Casimir bounds for Fe₈Cr₄ as a polyhedron of 12 triangles and 4 quadrilaterals

Sites 1, 2, 10, 12 are Cr³⁺ (s = 3/2); sites 3…9, 11 are Fe³⁺ (s = 5/2). H = Σ J Sᵢ·Sⱼ over 26 bonds (model values, cm⁻¹):
J = 50 on 3–4, 3–7, 3–8, 4–5, 4–8, 5–6, 5–8, 5–11, 6–7, 7–8, 7–9, 8–9, 8–11, 9–11
J = 8 on 1–2, 10–12
J = −4 on 1–3, 1–4, 2–3, 2–4, 2–6, 6–12, 9–10, 9–12, 10–11, 11–12
Bound E₀, the lowest of its 4.3×10⁸ energies, by splitting H into solvable pieces.

Bounds are rounded outwards (lower ones down, upper ones up). Gaps, the slack and its shares come from the printed numbers.

If H is a sum of pieces, E₀ is at least the sum of their lowest eigenvalues. S(A) sums the spins on the sites A, so S(A)² = Σ s(s+1) + 2Σ Sᵢ·Sⱼ. Two such spins of sizes a and b, coupled to c (written a ⊗ b → c), have S(A)·S(B) = [c(c+1) − a(a+1) − b(b+1)]/2. Images are under the 4 symmetries generated by (3 4)(5 7)(9 11) and (1 10)(2 12)(3 9)(4 11).

Minimizing each bond, E₀ ≥ −2×8×(3/2)×(3/2 + 1) − 10×4×(3/2)×(5/2) − 14×50×(5/2)×(5/2 + 1) = −6335. That would need S₈·S(3,4,5,7,9,11) = −6×8.75 = −52.5, below its minimum −40.

A star is a site with some of its neighbours. A linear program shares the couplings among stars:
  25 S₈·S(3,4,5,7,9,11) ≥ −25×(5/2)×(15 + 1) = −1000
  25 S₅·S(4,6,8,11) ≥ −25×(5/2)×(10 + 1) = −687.5; likewise S₇·S(3,6,8,9)
  25 S₃·S(4,7,8) ≥ −25×(5/2)×(15/2 + 1) = −531.25; likewise S₄·S(3,5,8), S₉·S(7,8,11) and S₁₁·S(5,8,9)
  25 S₆·S(5,7) ≥ −25×(5/2)×(5 + 1) = −375
  8 S₁·S₂ ≥ −8×(3/2)×(3/2 + 1) = −30; likewise S₁₀·S₁₂
  −4 S₁·S₃ ≥ −4×(3/2)×(5/2) = −15; likewise S₁·S₄, S₉·S₁₀ and S₁₀·S₁₁
  −4 S₂·S₃ ≥ −4×(3/2)×(5/2) = −15; likewise S₂·S₄, S₉·S₁₂ and S₁₁·S₁₂
  −4 S₂·S₆ ≥ −4×(3/2)×(5/2) = −15; likewise S₆·S₁₂
Pairs in several pieces get their full J: 2×25 = 50 on 3–4, 3–7, 3–8, 5–6, 5–8 (and pairs equivalent by symmetry). So E₀ ≥ −1000 − 2×687.5 − 4×531.25 − 375 − 2×30 − 4×15 − 4×15 − 2×15 = −5085. No weights do better: ⟨Sᵢ·Sⱼ⟩ = −3.75 on 1–2; 3.75 on 1–3, 2–3, 2–6; −8.75 on 3–4; −6.25 on 3–7, 3–8; −7.5 on 5–6, 5–8 (and images) obeys all such inequalities at this energy. But it makes S(3,4,8)² = 26.25 + 2×(−8.75 − 2×6.25) = −16.25, below its minimum 0.75.

Adding triangles and tetrahedra:
  12.5 S₅·S(4,6,11) ≥ −12.5×(5/2)×(15/2 + 1) = −265.625; likewise S₇·S(3,6,9)
  12.5 S₃·S(4,7) ≥ −12.5×(5/2)×(5 + 1) = −187.5; likewise S₄·S(3,5), S₉·S(7,11) and S₁₁·S(5,9)
  12.5 S(3,4,8)² ≥ 12.5×(1/2)×(3/2) = 9.375; likewise S(8,9,11)²
  12.5 S(3,7,8)² ≥ 12.5×(1/2)×(3/2) = 9.375; likewise S(4,5,8)², S(5,8,11)² and S(7,8,9)²
  37.5 S₆·S(5,7) ≥ −37.5×(5/2)×(5 + 1) = −562.5
  8 S₁·S₂ ≥ −8×(3/2)×(3/2 + 1) = −30; likewise S₁₀·S₁₂
  −4 S₁·S₃ ≥ −4×(3/2)×(5/2) = −15; likewise S₁·S₄, S₉·S₁₀ and S₁₀·S₁₁
  −4 S₂·S₃ ≥ −4×(3/2)×(5/2) = −15; likewise S₂·S₄, S₉·S₁₂ and S₁₁·S₁₂
  −4 S₂·S₆ ≥ −4×(3/2)×(5/2) = −15; likewise S₆·S₁₂
Pairs in several pieces get their full J: 25 + 2×12.5 = 50 on 3–4, 3–7; 2×25 = 50 on 3–8, 5–8; 37.5 + 12.5 = 50 on 5–6 (and pairs equivalent by symmetry). Subtract the squares' s(s+1) terms, 225×8.75 = 1968.75. So E₀ ≥ −2×265.625 − 4×187.5 + 2×9.375 + 4×9.375 − 562.5 − 2×30 − 4×15 − 4×15 − 2×15 − 1968.75 = −3966.25. Bicliques such as S(3,4)·S(1,2,8) gain nothing.

S(A)², S(B)² and S(A)·S(B) commute, so mixed pieces are solvable too, bonded or not:
  −10 S(2,6)·S(3,4,8) + 1.9 S(2,6)² + 7.6 S(3,4,8)² is least at 4 ⊗ 5/2 → 13/2: −10×10 + 1.9×20 + 7.6×8.75 = 4.5 [2 images]
  50 S₅·S(4,6,8,11) + 8.9 S(4,6,8,11)² is least at 5/2 ⊗ 7 → 9/2: 50×(−20) + 8.9×56 = −501.6 [2 images]
  −7.8 S₆·S(2,3,4,8) + 5 S(2,3,4,8)² is least at 5/2 ⊗ 1 → 7/2: −7.8×2.5 + 5×2 = −9.5 [2 images]
  −4 S(1,2)·S(3,4) + 4 S(1,2)² + 0.6 S(3,4)² is least at 0 ⊗ 0 → 0: −4×0 + 4×0 + 0.6×0 = 0 [2 images]
  7 S₈·S(3,4) + 11.8 S(3,4)² is least at 5/2 ⊗ 1 → 3/2: 7×(−3.5) + 11.8×2 = −0.9 [2 images]
  −17.8 S₃·S₉ ≥ −17.8×(5/2)×(5/2) = −111.25; likewise S₄·S₁₁
Pairs in several pieces get their full J: 10 − 4 − 10 = −4 on 2–3; 3.8 − 7.8 = −4 on 2–6; 10 − 10 = 0 on 2–8; 23.6 + 15.2 + 10 + 1.2 = 50 on 3–4; 17.8 − 7.8 − 10 = 0 on 3–6; 17.8 + 15.2 + 10 + 7 = 50 on 3–8; 17.8 − 17.8 = 0 on 3–9; 2×17.8 − 2×7.8 − 2×10 = 0 on 6–8 (and pairs equivalent by symmetry). Subtract the squares' s(s+1) terms, 29.8×3.75 + 200.2×8.75 = 1863.5. So E₀ ≥ 2×4.5 − 2×501.6 − 2×9.5 − 2×0.9 − 2×111.25 − 1863.5 = −3101.

Any state's mean energy bounds E₀ from above. A collinear state with 5, 7, 8 down frustrates 1–2, 3–4, 5–8, 7–8, 9–11, 10–12 and gives −10×312.5 − 10×15 + 2×18 + 4×312.5 = −1989. In a coupled state Sᵢ acts as gᵢS(A) (projection theorem), with g = 1 at first. Joining A to B adds the energy K times the product S(A)·S(B), where K = Σ J gᵢgⱼ over the bonds between them:
  Align S(3,5,9) to 15/2: g = 1/3.
  Align S(4,7,11) to 15/2: g = 1/3.
  Align S(6,8) to 5: g = 1/2.
  S₁ with S₂, 3/2 ⊗ 3/2 → 0: product (0 − 3.75 − 3.75)/2 = −3.75, K = 8, energy −30.
  S(4,7,11) with S(6,8), 15/2 ⊗ 5 → 15/2: product (63.75 − 63.75 − 30)/2 = −15, K = 4×50×(1/3)×(1/2) = 100/3, energy −500; g scales by (63.75 − 15)/63.75 = 13/17 and 4/17.
  S₁₀ with S₁₂, 3/2 ⊗ 3/2 → 0: product (0 − 3.75 − 3.75)/2 = −3.75, K = 8, energy −30.
  S(3,5,9) with S(4,6,7,8,11), 15/2 ⊗ 15/2 → 0: product (0 − 63.75 − 63.75)/2 = −63.75, K = 6×50×(13/51)×(1/3) + 4×50×(2/17)×(1/3) = 100/3, energy −2125.
So E₀ ≤ −2×30 − 500 − 2125 = −2685, with S = 0.

method | certified E₀ | relative gap to −2911.8
26 bonds | ≥ −6335.0 | 118%
+ 224 stars | ≥ −5085.0 | 75%
+ 16 triangles and tetrahedra | ≥ −3966.3 | 36%
+ 23 bicliques | ≥ −3966.3 | 36%
12 pieces as above | ≥ −3101.0 | 6.5%
best mixed pieces found on pairs, ≤ 6 connected sites, stars or bicliques (0.5 s) | ≥ −3087.4 | 6.0%
SDP, ⟨O†O⟩ ≥ 0 for O linear in the spins (25 moments, <0.1 s) | ≥ −3487.3 | 20%
SDP, O quadratic (660 moments, 0.6 s) | ≥ −2947.0 | 1.2%
collinear | ≤ −1989.0 | 32%
coupled | ≤ −2685.0 | 7.8%
matrix-product state (80 multiplets kept, S = 0, 3 s) | ≤ −2911.8 | 0

Uncertified ⟨Sᵢ·Sⱼ⟩, averaged over images, in the matrix-product state (coupled state in brackets): −3.65 (−3.75) on 1–2, 0.27 (0.00) on 1–3, −0.29 (0.00) on 2–3, 1.79 (0.00) on 2–6, −7.25 (−5.42) on 3–4, −4.23 (−5.42) on 3–7, −1.34 (−2.50) on 3–8, −5.30 (−2.50) on 5–6, −4.71 (−2.50) on 5–8. The last split's slack, −2911.8 + 3101 = 189.2, divides among its pieces by how far their means in that state (from unrounded correlations) exceed their minima:
piece | mean | minimum | share with images
−7.8 S₆·S(2,3,4,8) + 5 S(2,3,4,8)² | 16 | −9.5 | 27%
−10 S(2,6)·S(3,4,8) + 1.9 S(2,6)² + 7.6 S(3,4,8)² | 29 | 4.5 | 26%
7 S₈·S(3,4) + 11.8 S(3,4)² | 16.7 | −0.9 | 19%
50 S₅·S(4,6,8,11) + 8.9 S(4,6,8,11)² | −487.5 | −501.6 | 15%
−17.8 S₃·S₉ | −101 | −111.25 | 11%
−4 S(1,2)·S(3,4) + 4 S(1,2)² + 0.6 S(3,4)² | 2.8 | 0 | 3%
Rounding makes the shares total 101%.